Ground-space overlaps and the gap of a 5-state chain with a matrix-product ground state

On an infinite chain with the states |0⟩, |1⟩, |2⟩, |3⟩, |4⟩, Ω has amplitudes ⋯A(s₁)A(s₂)⋯, where
A(0) = [[0,1,0], [0,0,−2], [−2,0,0]]
A(1) = [[0,0,2], [−2,0,0], [0,2,0]]
A(2) = [[1,0,0], [0,1,0], [0,0,−1]]
A(3) = [[0,0,1], [−1,0,0], [0,−1,0]]
A(4) = [[2,0,0], [0,−1,0], [0,0,1]]
In H = Σhᵢ, each h projects 2 adjacent sites on the kernel of their density matrix in Ω. Bound the bulk gap Δ.

All bounds are rounded outwards (lower ones down, upper ones up). Percentages come from the printed bounds.

The entries of A(s₁)A(s₂) give the 2-site states that occur in Ω:
(1,1): −2|01⟩ − |03⟩ − 4|10⟩ + |22⟩ + 2|24⟩ − 2|30⟩ + 2|42⟩ + 4|44⟩
(1,2): |02⟩ − |04⟩ + 4|11⟩ − 2|13⟩ + |20⟩ + 2|31⟩ − |33⟩ + 2|40⟩
(1,3): −2|00⟩ − 2|12⟩ + 2|14⟩ + 2|21⟩ + |23⟩ − |32⟩ + |34⟩ + 4|41⟩ + 2|43⟩
(2,1): 4|00⟩ − 2|12⟩ − 4|14⟩ − 2|21⟩ − |23⟩ − |32⟩ − 2|34⟩ + 2|41⟩ + |43⟩
(2,2): −4|01⟩ + 2|03⟩ − 2|10⟩ + |22⟩ − |24⟩ − |30⟩ − |42⟩ + |44⟩
(2,3): 2|02⟩ − 2|04⟩ − 4|11⟩ − 2|13⟩ − 2|20⟩ − 2|31⟩ − |33⟩ + 2|40⟩
(3,1): −2|02⟩ − 4|04⟩ − 4|11⟩ − 2|13⟩ + 2|20⟩ + 2|31⟩ + |33⟩ − 2|40⟩
(3,2): −2|00⟩ + 2|12⟩ − 2|14⟩ − 2|21⟩ + |23⟩ − |32⟩ + |34⟩ + 2|41⟩ − |43⟩
(3,3): −4|01⟩ − 2|03⟩ − 4|10⟩ + |22⟩ − |24⟩ + 2|30⟩ − |42⟩ + |44⟩
They span 9 of 25 dimensions. Products of length 2 span all 3×3 matrices and 3 sites have exactly 9 zero-energy states. So on any longer stretch those differ only by their end indices, and Ω is the infinite chain's only one.

Lower bounds. Let εₘ be the least nonzero level of m consecutive terms with open ends. Terms more than 1 apart commute, so their products are ≥ 0, and ‖h‖ ≤ 1. Squaring the block and adding its translates, as Knabe did, then gives Δ ≥ (mεₘ − 1)/(m − 1), which no length below makes positive. A semidefinite program also finds a γ for which H² − γH splits into positive m-term pieces and positive distant products, so Δ ≥ γ.
m | largest matrix | εₘ ≥ | unknowns in the program | γ | seconds
2 | 42 | 0.1395 | 51 | fails (≈ −0.48) | 0.06
3 | 209 | 0.1372 | 2301 | 0.0671 | 5

The transfer map E(X) = ΣA(s)XA(s)ᵀ is [[5,1,5], [5,2,4], [4,5,2]] on X₁₁,X₂₂,X₃₃ and [[−1,−2,−5], [−3,−2,4], [−2,3,1]] on X₁₂,X₂₃,X₃₁ (likewise transposed). From (x + 1)²(x − 11)(x³ + 2x² − 29x − 89)² = 0 its top eigenvalue is λ = 11, with left eigenvector L = diag(61, 34, 49) and right R = diag(1, 1, 1). The next in modulus is 5.74, so the correlation length is 1.54.

Inner products of n-site ground states are entries of Eⁿ, here block by block:
E²: [[50,32,39], [51,29,41], [53,24,44]]; [[17,−9,−8], [1,22,11], [−9,1,23]]
E³: [[566,309,456], [564,314,453], [561,321,449]]; [[26,−40,−129], [−89,−13,94], [−40,85,72]]
They fix δ = ‖G_XY G_YZ − G_XYZ‖, where G projects on the zero-energy states of adjacent stretches X, Y, Z. Following Fannes, Nachtergaele and Werner, cover the chain by blocks XY of m terms, s = |X| = |Z| sites apart. Each is at least εₘ(1 − G), and those projectors add up to an operator with gap at least 1 − 2δ. Averaging over the s placements gives Δ ≥ (s/m)εₘ(1 − 2δ):
2+1+2 sites: δ ≤ 0.691, no bound
2+2+2 sites: δ ≤ 0.299, Δ ≥ (2/3)·0.1372·0.402 ≥ 0.0367
Nachtergaele's martingale method instead sorts an excitation by the leftmost site Z at which it leaves the ground space. If YZ has n sites and m terms, X is infinite and δ√n < 1, then Δ ≥ εₘ(1 − δ√n)²/m:
∞+2+1 sites: δ ≤ 0.31, δ√3 ≤ 0.537, Δ ≥ 0.1395·0.463²/2 ≥ 0.0149
∞+3+1 sites: δ ≤ 0.172, δ√4 ≤ 0.344, Δ ≥ 0.1372·0.656²/3 ≥ 0.0196

One site has density matrix [[393,0,0,0,0], [0,576,0,92,0], [0,0,144,0,39], [0,92,0,144,0], [0,0,39,0,327]]/1584. A single mode Σₓe^(ikx)(Oₓ − ⟨O⟩)Ω is orthogonal to Ω, so Δ is at most its energy f/S, where f and S are the Fourier sums over all x of ⟨O₀†HOₓ⟩ and of the connected Cₓ = ⟨O₀†Oₓ⟩. Cₓ and S come from unrounded values. The 9 best distinct bounds from the |s⟩⟨t|, with k the best multiple of π/2 or π/3 for each O:
O | ⟨O⟩ | C₀, C₁, C₂ | f | k | S | Δ ≤
|0⟩⟨1| | 0 | 4/11, 193/2178, 50/1331 | 0.381 − 0.00181 cos k | 0 | 0.708 | 0.536
|0⟩⟨2| | 0 | 1/11, −0.0156, 0.00794 | 0.09645 − 0.002690 cos k | π | 0.1475 | 0.673
|0⟩⟨3| | 0 | 1/11, −71/8712, 49/11979 | 0.09522 + 0.01242 cos k | π | 0.1197 | 0.692
|1⟩⟨0| | 0 | 131/528, 193/2178, 50/1331 | 0.182 + 0.0107 cos k | 0 | 0.592 | 0.326
|1⟩⟨1| | 4/11 | 28/121, 0, 0 | 0.26374 − 0.072127 cos k | 0 | 28/121 | 0.829
|1⟩⟨2| | 0 | 1/11, −19/1089, 85/15972 | 0.066401 + 0.0092998 cos k | π | 0.13963 | 0.409
|1⟩⟨3| | 23/396 | 0.0875, −0.0208, 0.00318 | 0.0659 − 0.0118 cos k | π | 743/5445 | 0.570
|1⟩⟨4| | 0 | 109/528, 5/4356, 133/7986 | 0.152 + 0.00582 cos k | 0 | 0.267 | 0.592
|4⟩⟨2| | 13/528 | 0.0903, 0.0182, 0.000975 | 0.0976 + 0.0107 cos k | 0 | 0.128 | 0.847
Optimizing a plane wave of one tensor that replaces the A's on 1, 2, 3 sites (36, 180, 900 parameters, 5 s) gives Δ ≤ 0.128, 0.117, 0.115 at k = 0.

So 0.0671 ≤ Δ ≤ 0.115, a width of 42% of the upper bound. Overlapping blocks reach 32% of the upper bound, and the martingale method 17%.